The order of the low levels of two electrons on charges 3/2, 3/2, 3/2 and 1 (60° rhombus, R = 1.5 bohr)

Two electrons move in the continuum around fixed point charges: X(1), X(2), X(3) and X(4) go round a rhombus of side R, whose angle at X(1) is 60°, where R = 1.5. In atomic units Ĥ = h₁ + h₂ + 1/r₁₂, with h = −∇²/2 − (3/2)/r_X(1) − (3/2)/r_X(2) − (3/2)/r_X(3) − 1/r_X(4). Energies omit the Coulomb energy among the centres, 3·(3/2)/1.5 + 2·(9/4)/1.5 + (9/4)/2.598 ≈ 6.866. The point group is C2v, with X(1) at (0, 1.30, −0.07), X(2) at (0, 0, 0.68), X(3) at (0, −1.30, −0.07) and X(4) at (0, 0, −0.82). Levels are numbered 1¹A₁, 2¹A₁, … in each sector. How much of their order can be proved?

Bounds are rounded outwards (lower ones down, upper ones up). Gaps come from the printed numbers.

The states of h below −0.78 are counted by the eigenvalues above 1 of its Birman–Schwinger kernel. Expanding that in 1540 Sturmians, with a bound on the rest, shows that eigenvalue number 29 is at most 0.962, so there are only 28: 12×a₁ + 7×b₂ + 6×b₁ + 3×a₂. Gaussian orbitals |i⟩ approximate those, and 3×b₂ + 3×a₁ + a₂ + b₁ more allow for correlation. Bounds on their residuals prove h ≥ Σ eᵢ|i⟩⟨i| − 0.78(1 − P), where P projects on all 36. These are the main ones used below, with their radius about the centre of charge, their mean inverse distance from each kind of centre (which shows where they sit) and their e:

orbital | √⟨r²⟩ | ⟨1/r_X(1)⟩ | ⟨1/r_X(2)⟩ | ⟨1/r_X(4)⟩ | e
1a₁ | 1.09 | 0.83 | 1.29 | 0.91 | −4.071
1b₂ | 1.50 | 1.09 | 0.70 | 0.68 | −3.201
2a₁ | 1.41 | 0.67 | 1.19 | 0.95 | −2.809
3a₁ | 1.71 | 0.89 | 0.67 | 0.89 | −2.320
1b₁ | 1.7 | 0.57 | 0.68 | 0.64 | −2.219
4a₁ | 2.4 | 0.48 | 0.55 | 0.51 | −1.741
2b₂ | 2.2 | 0.54 | 0.56 | 0.53 | −1.637
1a₂ | 2.3 | 0.52 | 0.48 | 0.47 | −1.543
3b₂ | 3.1 | 0.46 | 0.40 | 0.39 | −1.412

Without repulsion a configuration has its bare energy, the sum of its e. A state with an electron outside P is only known to lie above −4.071 − 0.78 = −4.851, a ceiling on every bound from these orbitals. Bazley's projection restores part of the repulsion: by Cauchy–Schwarz, 1/r₁₂ is at least the operator that is (Q r₁₂ Q)⁻¹ on a set Q of configurations and 0 elsewhere, so that replacement lowers every level. Here Q holds all 1296 products, and the true Ĥ in the same space gives upper bounds (33 s). Each gap is relative to the level's distance below the one-electron ion at −4.069.

level | leading configuration (uncertified) | its bare energy | lower | upper | gap
1¹A₁ | (1a₁)² 96% | −4.071 − 4.071 = −8.142 | −7.336 | −7.292 | 1.4%
1³B₂ | 1a₁ 1b₂ 99% | −4.071 − 3.201 = −7.272 | −6.735 | −6.722 | 0.49%
1¹B₂ | 1a₁ 1b₂ 96% | −4.071 − 3.201 = −7.272 | −6.475 | −6.423 | 2.2%
1³A₁ | 1a₁ 2a₁ 99% | −4.071 − 2.809 = −6.880 | −6.298 | −6.281 | 0.77%
2¹A₁ | 1a₁ 2a₁ 86% | −4.071 − 2.809 = −6.880 | −6.081 | −6.020 | 3.1%
3¹A₁ | 1a₁ 3a₁ 49% | −4.071 − 2.320 = −6.391 | −5.879 | −5.843 | 2.0%
2³A₁ | 1a₁ 3a₁ 98% | −4.071 − 2.320 = −6.391 | −5.844 | −5.811 | 1.9%
1³B₁ | 1a₁ 1b₁ 98% | −4.071 − 2.219 = −6.290 | −5.759 | −5.734 | 1.5%
1¹B₁ | 1a₁ 1b₁ 94% | −4.071 − 2.219 = −6.290 | −5.673 | −5.619 | 3.5%
4¹A₁ | 1a₁ 3a₁ 43% | −4.071 − 2.320 = −6.391 | −5.579 | −5.480 | 7.0%
2³B₂ | 1b₂ 2a₁ 98% | −3.201 − 2.809 = −6.010 | −5.467 | −5.449 | 1.3%
2¹B₂ | 1b₂ 2a₁ 74% | −3.201 − 2.809 = −6.010 | −5.437 | −5.417 | 1.5%
3³A₁ | 1a₁ 4a₁ 96% | −4.071 − 1.741 = −5.812 | −5.379 | −5.365 | 1.1%
5¹A₁ | 1a₁ 4a₁ 87% | −4.071 − 1.741 = −5.812 | −5.339 | −5.307 | 2.6%
3³B₂ | 1a₁ 2b₂ 95% | −4.071 − 1.637 = −5.708 | −5.243 | −5.229 | 1.2%
1¹A₂ | 1a₁ 1a₂ 86% | −4.071 − 1.543 = −5.614 | −5.186 | −5.170 | 1.5%
1³A₂ | 1a₁ 1a₂ 94% | −4.071 − 1.543 = −5.614 | −5.180 | −5.163 | 1.6%
3¹B₂ | 1a₁ 2b₂ 71% | −4.071 − 1.637 = −5.708 | −5.179 | −5.136 | 4.0%
4³B₂ | 1a₁ 3b₂ 96% | −4.071 − 1.412 = −5.483 | −5.126 | −5.115 | 1.1%

The same calculation puts every other level at −5.108 or above, so exactly 10·1 + 9·3 = 37 states lie lower, counting each level's spin and spatial degeneracy. The proved order is 1¹A₁ < 1³B₂ < 1¹B₂ < 1³A₁ < 2¹A₁ < {3¹A₁, 2³A₁} < 1³B₁ < 1¹B₁ < 4¹A₁ < 2³B₂ < 2¹B₂ < 3³A₁ < 5¹A₁ < 3³B₂ < {1¹A₂, 1³A₂, 3¹B₂} < 4³B₂, with overlapping enclosures in braces.

Separate Temple–Lehmann bounds with correlated Gaussians narrow 1¹A₁ to [−7.2980954, −7.2980532], 1³B₂ to [−6.7229664, −6.7229434] and 1¹B₂ to [−6.4303264, −6.4302730].

Where one configuration makes up at least half of both a triplet and a singlet of the same symmetry, the best of these enclosures test Hund's rule. The means are those of the pure configuration in each spin:

configuration | levels | ⟨r₁₂⟩ | ⟨1/r₁₂⟩ | singlet − triplet | lower level
1a₁ 1b₂ | 1³B₂, 1¹B₂ | 2.02, 1.40 | 0.564, 0.926 | [0.2926170, 0.2926934] | triplet
1a₁ 2a₁ | 1³A₁, 2¹A₁ | 1.86, 1.41 | 0.614, 0.971 | [0.200, 0.278] | triplet
1a₁ 1b₁ | 1³B₁, 1¹B₁ | 2.01, 1.75 | 0.575, 0.731 | [0.061, 0.140] | triplet
1b₂ 2a₁ | 2³B₂, 2¹B₂ | 2.01, 1.82 | 0.574, 0.705 | [0.012, 0.050] | triplet
1a₁ 4a₁ | 3³A₁, 5¹A₁ | 2.48, 2.43 | 0.468, 0.549 | [0.026, 0.072] | triplet
1a₁ 2b₂ | 3³B₂, 3¹B₂ | 2.31, 2.27 | 0.507, 0.565 | [0.050, 0.107] | triplet
1a₁ 1a₂ | 1³A₂, 1¹A₂ | 2.43, 2.40 | 0.480, 0.517 | [−0.023, 0.010] | undecided